A one-dimensional cluster A₄B₂ with contact forces

The real line holds four bosons A of mass 1 and two bosons B of mass 5. H = Σpᵢ²/2mᵢ + Σgᵢⱼδ(xᵢ − xⱼ) over 15 pairs (ħ = 1), where g(AA) = −2, g(AB) = −1 and g(BB) = −1. Is A₄B₂ stable, and where is the bottom E of its spectrum?

Decimal bounds, including those on the margin of stability, are rounded outwards (lower ones down, upper ones up). Percentages come from the printed bounds.

A pair of reduced mass μ has the cusp exp(−κ|x|), with κ = −μg: κ(AA) = 2 × 1/2 = 1, κ(AB) = 1 × 5/6 = 5/6 and κ(BB) = 1 × 5/2 = 5/2. So A₂ is bound at −½ × 1 × 2 = −1, AB is bound at −½ × 5/6 × 1 = −5/12 and B₂ is bound at −½ × 5/2 × 1 = −5/4.

Hall–Post: the internal kinetic energy is the sum of the pairs' relative ones with weights (mᵢ + mⱼ)/14, and each weight divides that pair's energy. That gives E ≥ −6 × 1/(1/7) − 8 × (5/12)/(3/7) − (5/4)/(5/7) = −1855/36 ≥ −51.5278.

Barta: E is at least the least Hψ/ψ of any positive ψ. The product ψ of the 15 cusps cancels every δ, and decays in each gap at the rate a = Σκ of the pairs spanning it. With vᵢ = −∂ᵢ ln ψ/mᵢ, the nine orderings up to reflection have
ordering | a | v | Hψ/ψ = −Σ½mv² | probability
AAAABB | 14/3, 22/3, 8, 20/3, 35/6 | −14/3, −8/3, −2/3, 4/3, 1/6, 7/6 | −685/36 | 0.1794
AAABAB | 14/3, 22/3, 8, 53/6, 35/6 | −14/3, −8/3, −2/3, −1/6, 3, 7/6 | −815/36 | 0.1354
AAABBA | 14/3, 22/3, 8, 53/6, 14/3 | −14/3, −8/3, −2/3, −1/6, 5/6, 14/3 | −985/36 | 0.1692
AABAAB | 14/3, 22/3, 59/6, 53/6, 35/6 | −14/3, −8/3, −1/2, 1, 3, 7/6 | −845/36 | 0.1102
AABABA | 14/3, 22/3, 59/6, 53/6, 14/3 | −14/3, −8/3, −1/2, 1, 5/6, 14/3 | −1015/36 | 0.1377
AABBAA | 14/3, 22/3, 59/6, 22/3, 14/3 | −14/3, −8/3, −1/2, 1/2, 8/3, 14/3 | −1085/36 | 0.0829
ABAAAB | 14/3, 53/6, 59/6, 53/6, 35/6 | −14/3, −5/6, −1, 1, 3, 7/6 | −775/36 | 0.0914
ABAABA | 14/3, 53/6, 59/6, 53/6, 14/3 | −14/3, −5/6, −1, 1, 5/6, 14/3 | −105/4 | 0.0572
BAAAAB | 35/6, 53/6, 59/6, 53/6, 35/6 | −7/6, −3, −1, 1, 3, 7/6 | −605/36 | 0.0366
The least value, in AABBAA, proves E ≥ −1085/36 ≥ −30.1389. The probabilities go as 1/Πa, halved for AABBAA, ABAABA and BAAAAB with no separate mirror image, and averaging with their unrounded values gives E ≤ −24.1603.

The v need not be a gradient. Squaring ∂ᵢ + mᵢvᵢ proves E ≥ −max Σ½mv² whenever the separation speeds of two neighbours, before and after their exchange, add up to at least −2g: 4 for AA, 2 for AB and 2 for BB. The optimum rounds to this, with v reversed and negated in mirror images.
ordering | v | Σ½mv²
AAAABB | −5.19, −3.19, −1.19, 0.81, 0.38, 1.38 | 24.7142
AAABAB | −4.95, −2.95, −0.95, −0.12, 2.31, 1.42 | 24.7988
AAABBA | −4.73, −2.73, −0.73, −0.06, 0.94, 3.83 | 24.7318
AABAAB | −4.7, −2.7, −0.64, 0.53, 2.53, 1.5 | 24.6799
AABABA | −4.48, −2.48, −0.56, 0.77, 0.99, 4.02 | 24.7213
AABBAA | −4.28, −2.28, −0.5, 0.5, 2.28, 4.28 | 24.7668
ABAAAB | −4.45, −1.17, −1.23, 0.77, 2.77, 1.61 | 24.6931
ABAABA | −4.24, −1.08, −1, 1, 1.08, 4.24 | 24.8096
BAAAAB | −1.72, −3, −1, 1, 3, 1.72 | 24.792
In AAABBA, for instance, AA has 2 × 2 = 4, AB has 0.67 + 1.33 = 2 with AABABA, BB has 2 × 1 = 2 and BA has 2.89 − 0.89 = 2 with AAABAB. Hence E ≥ −24.8096.

For an upper bound, let the rate in a gap depend freely on the two groups that it separates: a = 4.5 for A–A₃B₂, 6.9 for B–A₄B, 7.3 for A₂–A₂B₂, 9.4 for AB–A₃B, 7.8 for B₂–A₄, 8.4 for A₃–AB₂ and 10.2 for A₂B–A₂B.
ordering | probability, rounded to sum to 1 | v | Σ½mv² | contacts Σga
AAAABB | 0.1511 | −4.5, −2.8, −1.1, 0.6, 0.18, 1.38 | 19.67 | −9 − 14.6 − 16.8 − 7.8 − 6.9 = −55.1
AAABAB | 0.1254 | −4.5, −2.8, −1.1, −0.2, 2.5, 1.38 | 22.64 | −9 − 14.6 − 8.4 − 9.4 − 6.9 = −48.3
AAABBA | 0.1922 | −4.5, −2.8, −1.1, −0.2, 0.98, 4.5 | 27.28 | −9 − 14.6 − 8.4 − 9.4 − 4.5 = −45.9
AABAAB | 0.1033 | −4.5, −2.8, −0.58, 0.8, 2.5, 1.38 | 23.09 | −9 − 7.3 − 10.2 − 18.8 − 6.9 = −52.2
AABABA | 0.1583 | −4.5, −2.8, −0.58, 0.8, 0.98, 4.5 | 27.73 | −9 − 7.3 − 10.2 − 9.4 − 4.5 = −40.4
AABBAA | 0.1019 | −4.5, −2.8, −0.58, 0.58, 2.8, 4.5 | 29.77 | −9 − 7.3 − 10.2 − 7.3 − 9 = −42.8
ABAAAB | 0.0802 | −4.5, −0.98, −0.8, 0.8, 2.5, 1.38 | 21.05 | −4.5 − 9.4 − 20.4 − 18.8 − 6.9 = −60
ABAABA | 0.0615 | −4.5, −0.98, −0.8, 0.8, 0.98, 4.5 | 25.69 | −4.5 − 9.4 − 20.4 − 9.4 − 4.5 = −48.2
BAAAAB | 0.0261 | −1.38, −2.5, −0.8, 0.8, 2.5, 1.38 | 16.41 | −6.9 − 18.8 − 20.4 − 18.8 − 6.9 = −71.8
The unrounded entries give E ≤ −24.4443, and sums of 3, 8 and 24 such functions, which lack in–out correlation between identical particles, give −24.4642, −24.4990 and −24.5214 (1.4 s).

Against E ≤ −24.5214, relative gaps are 110% for Hall–Post, 23% for Barta and 0.88% for the unrounded v, whose bound is −24.7382 (80 ms). Uncertified, the optimum's multipliers (and the trial state) give probability 0.213 (0.197) to AAABBA, 0.179 (0.163) to AABABA and 0.123 (0.146) to AAAABB, the trial state's three likeliest orderings, while ⟨δ⟩ is 2.17 (2.14) for AA, 2.45 (2.43) for AB and 3.78 (3.82) for BB.

The same bound on the fragments gives thresholds of at least −15.4612 for B + A₄B, at least −13.4287 for A + A₃B₂, −45/4 for B₂ + A₄, at least −7.5596 for AB + A₃B, at least −7.4044 for A₂ + A₂B₂, at least −6.6724 for A₃ + AB₂ and at least −4.9248 for A₂B + A₂B. So A₄B₂ is stable, by at least 9.0602, or about 37% of |E|.